Quantum Max Cut on a graph with 7 vertices and 8 edges

On 7 qubits, hᵢⱼ = (1 − SWAPᵢⱼ)/2 projects on a singlet. Bound the top eigenvalue λ of Σ hᵢⱼ over the 8 edges 1–2, 2–3, 2–6, 3–4, 4–5, 4–6, 4–7, 6–7.

Bounds are rounded outwards (lower ones down, upper ones up). Percentages come from the printed bounds, and the share of λ that the matching achieves is rounded down.

Any state's score bounds λ from below. A maximum cut, {1,3,5,6,7} | {2,4}, misses 6–7, and scores 7/2 as a product state. Singlets on the matching 2–3, 4–5, 6–7 leave 1/4 on the other edges, and score 3 + 5/4 = 4.25.

From above, a star of d edges has Σh ≤ (d+1)/2, so the positive parts of 2⟨h⟩ − 1 form a fractional matching. Its dual, yᵢ + yⱼ ≥ 1 with y = 1 on {2,4,6} (0 elsewhere), gives λ ≤ (8 + 3)/2 = 5.5.

Squares of Hermitian operators are nonnegative, and expand by h² = h and {hᵢⱼ, hᵢₖ} = (hᵢⱼ + hᵢₖ − hⱼₖ)/2.
  (2 − (h₁₂ + h₂₃ + h₂₆))² = 4 − 2(h₁₂ + h₂₃ + h₂₆) − 0.5(h₁₃ + h₁₆ + h₃₆), weight 3
  (3 − 2(h₃₄ + h₄₅))² = 9 − 6(h₃₄ + h₄₅) − 2h₃₅, weight 1
  (3 − 2(h₄₆ + h₄₇ + h₆₇))² = 9 − 6(h₄₆ + h₄₇ + h₆₇), weight 1
The weighted sum is ≥ 0, with constant 3×4 + 9 + 9 = 30. Dropping non-edges, each coefficient of −h should reach 6:
  1–2: 3×2 = 6
  2–3: 3×2 = 6
  2–6: 3×2 = 6
  3–4: 6
  4–5: 6
  4–6: 6
  4–7: 6
  6–7: 6
So λ ≤ 30/6 = 5.

Diagonalization certifies 4.79505 ≤ λ ≤ 4.79506. Measured from the lower end, the stars are 15% off and these squares 4.3%. At level k of a hierarchy, a semidefinite program finds the best sum of squares of degree-k polynomials in Paulis or swaps:
  Pauli level 1 (21 moments): λ ≤ 6.7783, 41% off
  swap level 1 (126 moments): λ ≤ 4.8290, 0.71% off
  Pauli level 2 (126 moments): λ ≤ 4.8008, 0.12% off
  swap level 2 (231 moments, 1 s): λ ≤ 4.79506, <0.001% off

Uncertified ⟨h⟩ at swap level 1 (in brackets, the top eigenstate): 0.76 (0.79) on 1–2, 0.63 (0.60) on 2–3, 0.53 (0.50) on 2–6, 0.66 (0.64) on 3–4, 0.79 (0.81) on 4–5, 0.35 (0.35) on 4–6, 0.24 (0.19) on 4–7, 0.87 (0.91) on 6–7.

Total spin 7/2 scores 0. For each lower total spin S, the top eigenvalue, and its bound from swap level 1 with ⟨hS²⟩ = S(S+1)⟨h⟩ imposed:
  S = 5/2, irrep [6,1], dimension 7 − 1 = 6: 2.682; bound 2.682
  S = 3/2, irrep [5,2], dimension 21 − 7 = 14: 4.496; bound 4.517
  S = 1/2, irrep [4,3], dimension 35 − 21 = 14: 4.795; bound 4.819
Only S = 1/2 has a bound reaching λ.

By the printed squares alone, the matching achieves 4.25/5 ≥ 85.0% of λ.